Random isotopes in a harmonic stacked honeycomb lattice: the zero-point energy

Atoms of mass 1 on the infinite stacked honeycomb lattice (honeycomb layers directly above one another) have one displacement x each. A site has 3 in-plane bonds and 2 interlayer bonds. A bond costs ½K(x_i − x_j)², with K = 4 (in-plane) and 1 (interlayer). Independently, with probability 1/2, each atom has its mass multiplied by 2.
Bound the quantum ground-state energy per atom, e, with ħ = 1.

Bounds and ranges, including those in percent, are rounded outwards (lower ends down, upper ends up). Gaps and other percentages come from the printed bounds.

Let ξ = 1 or 1/2 be the factor on an atom's inverse mass, so that ξ_k = ⟨ξᵏ⟩ = 3/4, 5/8, 9/16, 17/32, 33/64. With D the force-constant matrix in mass-weighted coordinates, e = ½ tr √D per atom. This is 1.797391 to 1.797492 if every ξ = 1, and 1.270947 to 1.271019 if every ξ = 1/2. It is jointly concave in the ξ's and, as a trace norm, jointly convex in their square roots. By Jensen's inequality, the uniform crystal with ξ = 3/4 gives e ≤ 1.55668, and that with ξ = 0.7285 ≤ ⟨√ξ⟩² gives e ≥ 1.53411. The latter is also the energy of two pure domains, up to rounding, and in that form e ≥ 1/2 × 1.797391 + 1/2 × 1.270947 ≥ 1.53416.

At most μ₀ = 1 mode per atom can have ω > 0. The moments μ_k = tr Dᵏ per atom are sums over closed walks on the atoms. Staying has the weight 14/m, and stepping along a bond −K/m. Using one atom j times brings a factor ξ_j:
μ₁ = 14ξ₁ = 21/2
μ₂ = 196ξ₂ + 50ξ₁² = 1205/8
μ₃ = 2744ξ₃ + 2100ξ₁ξ₂ = 20223/8
μ₄ = 38416ξ₄ + 39200ξ₁ξ₃ + 20370ξ₂² + 3460ξ₁²ξ₂ + 192ξ₁⁴ = 738883/16
μ₅ = 537824ξ₅ + 686000ξ₁ξ₄ + 739900ξ₂ξ₃ + 121100ξ₁²ξ₃ + 121100ξ₁ξ₂² + 13440ξ₁³ξ₂ = 28419321/32

Now 2e sums ω over the modes, and μ_k sums ω²ᵏ. By Hölder's inequality, e ≤ ½√(μ₀μ₁) ≤ 1.6202 and e ≥ ½√(μ₁³/μ₂) ≥ 1.3861. Polynomials that are nonnegative for ω ≥ 0 and have no odd power beyond ω, summed over the modes, do better:
(ω − 2)²(ω − 4)²(ω² + 12ω + 44) = ω⁶ − 48ω⁴ + 1200ω² − 3456ω + 2816 ≥ 0, so 6912e ≤ 2816μ₀ + 1200μ₁ − 48μ₂ + μ₃, or e ≤ 1.5501.
ω(ω − 3)²(ω − 4)²(61ω³ + 854ω² + 4309ω + 8232) = 61ω⁸ − 3194ω⁶ + 64621ω⁴ − 762480ω² + 1185408ω ≥ 0, so 2370816e ≥ 762480μ₁ − 64621μ₂ + 3194μ₃ − 61μ₄, or e ≥ 1.4887.

Such polynomials with n double roots need the moments up to μ_2n, and the best roots are Gauss nodes. The moments are exact, from an expansion in the fluctuations of ξ with the listed number of terms.
n | μ_2n/μ_(2n−1) | terms | e ≥ | e ≤ | gap/upper bound | seconds from n − 1 to n
2 | 18.3 | 355 | 1.500 | 1.547 | 3.0% | 0.002
3 | 19.9 | 2585 | 1.5234 | 1.5384 | 0.98% | 0.006
4 | 20.8 | 17595 | 1.5303 | 1.5365 | 0.40% | 0.03
5 | 21.5 | 116053 | 1.5327 | 1.5359 | 0.21% | 0.2
6 | 21.9 | 755985 | 1.53393 | 1.53558 | 0.11% | 2
The moments haven't caught up with the lower bound from uniform crystals, and 1.53416 ≤ e ≤ 1.53558.

The random mixture lies at most 0.092% above two pure domains. At other probabilities, with n = 5 or the domains for the lower bound:
probability | μ₁ | μ₂ | e ≥ | e ≤ | excess over domains
0.1 | 13.3 | 226.425 | 1.74474 (domains) | 1.74568 | at most 0.054%
0.25 | 12.25 | 197.53125 | 1.66578 (domains) | 1.66717 | at most 0.084%
0.75 | 8.75 | 105.28125 | 1.40255 (domains) | 1.40396 | at most 0.10%
0.9 | 7.7 | 78.825 | 1.32359 (domains) | 1.32457 | at most 0.074%